Cutting planes from counting electrons and coupling spins: 6 electrons in 7 orbitals of AlC⁺ at 2.15 Å

AlC⁺, with its nuclei 2.15 Å apart along z. We keep 6 electrons in 7 localized ROHF/cc-pVTZ orbitals of the triplet, and freeze the other 12. Filled in the mean field: 1 = s(C), 2 = s(Al). Half filled: 3 = px(C), 4 = py(C). Empty: 5 = pz(C), 6 = py(Al), 7 = pz(Al).

H = Σ h_pq E_pq + ½ Σ (pq|rs)(E_pq E_rs − δ_qr E_ps), where E_pq = a_p†a_q + b_p†b_q, and a and b annihilate up and down electrons. Our bounds are for this finite model, defined by these rounded integrals, with h_pq = h_qp, (pq|rs) = (qp|rs) = (rs|pq) and all others zero. Repulsion integrals under 8 were replaced by their mean field. All energies are in millihartree.
h11 = −3005, h22 = −2052, h33 = −2621, h44 = −2621, h55 = −2589, h66 = −1640, h77 = −1660, h12 = −189, h15 = 127, h17 = 202, h25 = 295, h27 = −219, h46 = 166, h57 = 27
(11|11) = 568, (11|22) = 266, (11|33) = 542, (11|44) = 542, (11|55) = 553, (11|66) = 232, (11|77) = 262, (22|22) = 364, (22|33) = 257, (22|44) = 257, (22|55) = 270, (22|66) = 315, (22|77) = 323, (33|33) = 558, (33|44) = 503, (33|55) = 513, (33|66) = 226, (33|77) = 255, (44|44) = 558, (44|55) = 513, (44|66) = 235, (44|77) = 255, (55|55) = 584, (55|66) = 234, (55|77) = 261, (66|66) = 307, (66|77) = 279, (77|77) = 312
(12|12) = 18, (13|13) = 109, (14|14) = 109, (15|15) = 110, (17|17) = 28, (23|23) = 8, (24|24) = 8, (25|25) = 43, (26|26) = 61, (27|27) = 59, (34|34) = 27, (35|35) = 27, (37|37) = 10, (45|45) = 27, (46|46) = 24, (47|47) = 10, (56|56) = 10, (57|57) = 12, (67|67) = 18
(11|12) = 24, (11|15) = −17, (11|17) = −80, (11|25) = −97, (11|27) = 52, (11|46) = −72, (11|57) = 26, (22|12) = 14, (22|15) = −42, (22|17) = 14, (22|25) = 26, (22|27) = 13, (22|46) = 15, (33|12) = 22, (33|15) = −16, (33|17) = −76, (33|25) = −86, (33|27) = 51, (33|46) = −64, (33|57) = 25, (44|12) = 22, (44|15) = −16, (44|17) = −76, (44|25) = −86, (44|27) = 51, (44|46) = −75, (44|57) = 25, (55|12) = 18, (55|17) = −78, (55|25) = −102, (55|27) = 46, (55|46) = −67, (55|57) = 25, (66|15) = −28, (66|17) = 10, (66|25) = 26, (66|27) = 8, (66|46) = 16, (77|12) = 12, (77|15) = −39, (77|17) = 9, (77|25) = 15
(12|15) = −36, (12|25) = −8, (12|27) = 18, (12|57) = 10, (13|37) = −19, (14|16) = −24, (14|26) = 15, (14|47) = −19, (14|67) = 17, (15|46) = −9, (15|57) = −23, (17|25) = 27, (17|46) = 23, (17|57) = −8, (23|35) = −9, (24|26) = 14, (24|45) = −9, (25|27) = −17, (25|46) = 25, (25|57) = −8, (26|47) = 8, (26|56) = 21, (27|57) = 12

How far can a lower bound on the energy E of the lowest triplet be raised by linear inequalities that can be derived by hand, with no new matrix conditions? The variational 2-RDM (two-electron reduced density matrix) lower bound, or bootstrap, is a semidefinite program. Its unknowns are the one- and two-body moments (expectation values), and it minimizes ⟨H⟩ under conditions that the true state meets. The moments that it finds, the minimizer, need not be those of any state. They can be taken real, and averaged over spin rotations and the changes of orbitals' signs that leave H unchanged. For an open shell, averaging over rotations makes the program smaller but the bound weaker. We start with the sum rules ⟨N⟩ = 6, ⟨E_pq N⟩ = 6⟨E_pq⟩ and ⟨S²⟩ = 2, and with ⟨O†O⟩ ≥ 0 for every O that removes two electrons (the P condition), adds two (Q) or moves one (G). At each step we try several further conditions, and keep the cheapest that gains at least half as much as the best.

For orbital 1, say, n1 = E11, m1 = 2 − n1, q1 = n1 − 1, S1 is its spin, and z1, s1 and d1 project on zero, single and double occupation. A configuration lists the number of electrons in each orbital. The upper bound comes from a trial state, here the lowest triplet eigenvector, at −10014.858. Its main configurations, with their weights rounded down, are 2211000 82.9%, 2111100 2.6%, 1111101 2.5%, 2110110 1.8%, 0211200 1.4%, 2011101 1.0%. Numbers are computed in floating point unless they are called proved. Proved bounds are rounded outwards. Unproved energies and gains can be off by 1 in their last digit, as we round them so that they add up. Working uses the printed numbers, an expectation value given without working uses the unrounded moments, and a 0 may be a small number rounded.

Step 1. P, Q and G give −10055.673, which leaves a gap of 40.815. We show a few of the moments, rounded, in units of 10⁻³. We mostly pick ones that differ a lot from the trial state's, or that a test below depends on.
moment | meaning | trial state | minimizer
n5 | electrons in pz(C) | 145 | 458
s3 | px(C) singly occupied | 1000 | 777
z1 | s(C) empty | 19 | 66
m2n5 | holes in s(Al) times electrons in pz(C) | 135 | 299
S1·S3 | spin correlation of s(C) and px(C) | 8 | 31
S1·S4 | spin correlation of s(C) and py(C) | 8 | 28
E75 | an electron from pz(C) to pz(Al) | −81 | −223
Against the trial state, the minimizer changes the terms of H that move no electrons by +73.97. Among the others, it saves most on moving an electron from pz(C) to pz(Al) (−35.54), then an electron from s(Al) to pz(C) (−16.89), then a pair from s(C) to px(C) (−14.89).

To find the numbered tests, we scan thousands of simple inequalities at the minimizer, and pick a few that it breaks, favouring short ones with a large estimated gain. For contrast, we sometimes add one that it meets.

(1) While s(C) holds one electron, the other orbitals have spin ½ or 3/2, to make 1 in all. Then S1·S = ½(S² + S1² − (S − S1)²) is 1 or −½. So S1·S ≤ s1.
⟨S1·S⟩ = ⟨¾ s1 + S1·S2 + S1·S3 + S1·S4 + S1·S5 + S1·S6 + S1·S7⟩ = ¾(38) + (−26) + 31 + 28 + 18 + (−7) + (−14) = 58.5
⟨s1 − S1·S⟩ = 38 − 58.5 = −20.5, which is impossible. The trial state gives 20. Mixing in 20.5/40.5 ≈ 51% of the trial state would repair it, so alone it can close at most that much of the gap.

(2) The spin of py(C) can couple to s(C) only while that holds one electron, and S1·S4 is −¾ in a singlet and ¼ in a triplet. So S1·S4 ≤ ¼ s1.
⟨¼ s1 − S1·S4⟩ = ¼(38) − 28 = −18.5, which is impossible. The trial state gives 5.2. So alone it can close at most 18.5/23.7 ≈ 78% of the gap.

(3) An odd number of electrons in s(Al), pz(C), py(Al) and pz(Al) leaves a net spin. With Y = m2 − n5 − n6 − n7 + 1 and T = S2 + S5 − S6 + S7, Y + 2Tz is odd, so its square is at least 1, and averaging over rotations gives 3Y² + 4T² ≥ 3.
⟨Y²⟩ = ⟨1 + 3 m2 − n5 − n6 − n7 + 2 z2 + 2 d5 + 2 d6 + 2 d7 − 2 m2n5 − 2 m2n6 − 2 m2n7 + 2 n5n6 + 2 n5n7 + 2 n6n7⟩ = 1000 + 3(214) − 458 − 97 − 179 + 2(68) + 2(42) + 2(24) + 2(23) − 2(299) − 2(148) − 2(156) + 2(110) + 2(72) + 2(25) = 430
⟨T²⟩ = ⟨¾ s2 + ¾ s5 + ¾ s6 + ¾ s7 + 2 S2·S5 − 2 S2·S6 + 2 S2·S7 − 2 S5·S6 + 2 S5·S7 − 2 S6·S7⟩ = ¾(79) + ¾(373) + ¾(50) + ¾(133) + 2(−49) − 2(6) + 2(12) − 2(5) + 2(−28) − 2(3) ≈ 318
⟨3Y² + 4T² − 3⟩ = 3(430) + 4(318) − 3000 = −438, which is impossible. The trial state gives 248. So alone it can close at most 438/686 ≈ 64% of the gap.

A triangle inequality says that the probabilities of an occupation pattern on three spin orbitals and of its opposite have a nonnegative sum.
A condition's cost is its number of Lagrange multipliers: one for an equation or inequality, and r(r + 1)/2 for each spin block with r rows, which makes 3724 for P, Q and G. Its gain is the rise in the bound when we add it and solve again.
condition | cost | gain
(1) alone | 1 | 0.425
(2) alone | 1 | 1.277
(3) alone | 1 | 0.883
(1), (2) and (3) | 3 | 2.073
(1) for every choice of orbitals | 7 | 0.441
(2) for every choice of orbitals | 42 | 3.224
all triangle inequalities | 728 | 0.868
We keep (1), (2) and (3), and the gap falls to 38.742.

Step 2.
moment | meaning | trial state | minimizer
n5 | electrons in pz(C) | 145 | 461
s3 | px(C) singly occupied | 1000 | 786
m2n5 | holes in s(Al) times electrons in pz(C) | 135 | 305
S1·S3 | spin correlation of s(C) and px(C) | 8 | 31
E75 | an electron from pz(C) to pz(Al) | −81 | −226

(4) The spin of px(C) can couple to s(C) only while that holds one electron. So S1·S3 ≤ ¼ s1.
⟨¼ s1 − S1·S3⟩ = ¼(41) − 31 = −20.75, which is impossible. The trial state gives 4.9. So alone it can close at most 20.75/25.65 ≈ 81% of the gap.

(5) X = n5 + n7 − m2, the electrons in s(Al), pz(C) and pz(Al) less 2, takes integer values, so X² ≥ X.
⟨X⟩ = ⟨n5 + n7 − m2⟩ = 461 + 181 − 223 = 419
⟨X²⟩ = ⟨m2 + n5 + n7 + 2 z2 + 2 d5 + 2 d7 − 2 m2n5 − 2 m2n7 + 2 n5n7⟩ = 223 + 461 + 181 + 2(68) + 2(38) + 2(22) − 2(305) − 2(162) + 2(70) = 327
⟨½X(X − 1)⟩ = ½(327) − ½(419) = −46, which is impossible. The trial state gives 44. So alone it can close at most 46/90 ≈ 51% of the gap.

(6) Let T = S2 + S3 + S6, the spin of s(Al), px(C) and py(Al), and X = s3 − s2 − s6. If just 3 is singly occupied, X = 1 and a spin is left over, so T² ≥ ¾. Otherwise X ≤ 0. So T² ≥ ¾X.
⟨T² − ¾X⟩ = ⟨(3/2) s2 + (3/2) s6 + 2 S2·S3 + 2 S2·S6 + 2 S3·S6⟩ = (3/2)(87) + (3/2)(65) + 2(−44) + 2(7) + 2(−43) = 68, so it holds. The trial state gives 144.

(7) An odd number of electrons in s(C), s(Al) and pz(Al) leaves a net spin. With Y = m1 + m2 − 2 n5 − n7 + 1 and T = S1 + S2 − S7, Y + 2Tz is odd, so 3Y² + 4T² ≥ 3.
⟨Y²⟩ = ⟨1 + 3 m1 + 3 m2 − n7 + 2 z1 + 2 z2 + 8 d5 + 2 d7 + 2 m1m2 − 4 m1n5 − 2 m1n7 − 4 m2n5 − 2 m2n7 + 4 n5n7⟩ = 1000 + 3(161) + 3(223) − 181 + 2(60) + 2(68) + 8(38) + 2(22) + 2(137) − 4(207) − 2(105) − 4(305) − 2(162) + 4(70) = 547
⟨T²⟩ = ⟨¾ s1 + ¾ s2 + ¾ s7 + 2 S1·S2 − 2 S1·S7 − 2 S2·S7⟩ = ¾(41) + ¾(87) + ¾(138) + 2(−27) − 2(−13) − 2(14) = 143.5
⟨3Y² + 4T² − 3⟩ = 3(547) + 4(143.5) − 3000 = −785, which is impossible. The trial state gives 493. So alone it can close at most 785/1278 ≈ 61% of the gap.

condition | cost | gain
(4) alone | 1 | 1.461
(5) alone | 1 | 0.624
(7) alone | 1 | 0.928
(5) for every choice of orbitals | 35 | 0.624
(4) for every choice of orbitals | 42 | 1.764
(6) for every choice of orbitals | 105 | 0.000
all triangle inequalities | 728 | 0.245
We keep (4) alone, and the gap falls to 37.281.

Step 3.
moment | meaning | trial state | minimizer
n5 | electrons in pz(C) | 145 | 458
q3 | excess electrons in px(C) | 0 | −196
z1 | s(C) empty | 19 | 51
m2n5 | holes in s(Al) times electrons in pz(C) | 135 | 314
E75 | an electron from pz(C) to pz(Al) | −81 | −227

(8) X = −q3 − q4, or 2 less the electrons in px(C) and py(C), takes integer values, so X² ≥ X.
⟨X⟩ = ⟨−q3 − q4⟩ = −(−196) − (−175) = 371
⟨X²⟩ = ⟨2 − s3 − s4 + 2 q3q4⟩ = 2000 − 796 − 815 + 2(−55) = 279
⟨½X(X − 1)⟩ = ½(279) − ½(371) = −46, which is impossible. The trial state gives 3.5.

(9) W = S1·S2 − 3 S1·S5 vanishes unless s(C) has an unpaired electron. If only orbital 2 has one too, W ≥ −¾, and if only 5 has, W ≥ −¾. If both have, W is −½ in the quartet and ½ ± ½√13 in the doublets. So, rounding down, W ≥ −(11/8) s1.
⟨(11/8) s1 + S1·S2 − 3 S1·S5⟩ = (11/8)(41) + (−27) − 3(17) ≈ −21.6, which is impossible. The trial state gives 33. So alone it can close at most 21.6/54.6 ≈ 40% of the gap.

(10) An odd number of electrons in s(C), s(Al) and pz(Al) leaves a net spin. With Y = m1 + m2 − 2 n5 − n7 + 1 and T = S1 − S2 + S7, Y + 2Tz is odd, so 3Y² + 4T² ≥ 3.
⟨Y²⟩ = ⟨1 + 3 m1 + 3 m2 − n7 + 2 z1 + 2 z2 + 8 d5 + 2 d7 + 2 m1m2 − 4 m1n5 − 2 m1n7 − 4 m2n5 − 2 m2n7 + 4 n5n7⟩ = 1000 + 3(144) + 3(229) − 183 + 2(51) + 2(70) + 8(37) + 2(22) + 2(134) − 4(189) − 2(109) − 4(314) − 2(167) + 4(72) = 510
⟨T²⟩ = ⟨¾ s1 + ¾ s2 + ¾ s7 − 2 S1·S2 + 2 S1·S7 − 2 S2·S7⟩ = ¾(41) + ¾(89) + ¾(138) − 2(−27) + 2(−13) − 2(14) = 201
⟨3Y² + 4T² − 3⟩ = 3(510) + 4(201) − 3000 = −666, which is impossible. The trial state gives 606. So alone it can close at most 666/1272 ≈ 52% of the gap.

condition | cost | gain
(8) alone | 1 | 0.536
(9) alone | 1 | 0.273
(10) alone | 1 | 0.649
(7) alone | 1 | 1.074
(5) alone | 1 | 0.692
(8), (9) and (10) | 3 | 1.015
(8) for every choice of orbitals | 21 | 0.536
(9) for every choice of orbitals | 210 | 0.273
We keep (7) alone, and the gap falls to 36.207.

In one more step we solve with 5 conditions, but the one that we would keep narrows the gap by under 1%. We stop without it.

Erdahl's T1 condition is ⟨O†O + OO†⟩ ≥ 0 for any sum O of products of three annihilators. The three-body terms cancel. T2 is like T1, but for products of a creator followed by two annihilators. T2′ extends T2 by letting each of its two squares add its own single annihilators, on any of the same orbitals, to O.
These three additions cost 5, and close 11% of the gap. Leaving out each addition in turn would lose 2.263, 1.607 and 1.074. For comparison, P, Q and G would leave 22.583 with all of T1 at a cost of 6958, or 5.772 with all of T2′ at a cost of 74781. On top of all of T2′, our inequalities would add next to nothing.

For the member of the multiplet with Sz = S, which S₊ annihilates, instead of the average over rotations, P, Q and G alone would cost 10675 and leave an energy gap of 15.174.

For the conditions that we kept, the Lagrange multipliers write H as a constant plus terms with nonnegative expectation values (a sum-of-squares certificate, too long to print). Rounding them and the trial state, checking in exact arithmetic and rounding the result outwards proves −10051.066 ≤ E ≤ −10014.858.
Evaluating the certificate in the trial state shows where the remaining gap is, rounded so as to add up: 5.938 in P, 3.417 in Q, 23.864 in G, 1.384 in (1), (2) and (3), 0.575 in (4) and 1.029 in (7).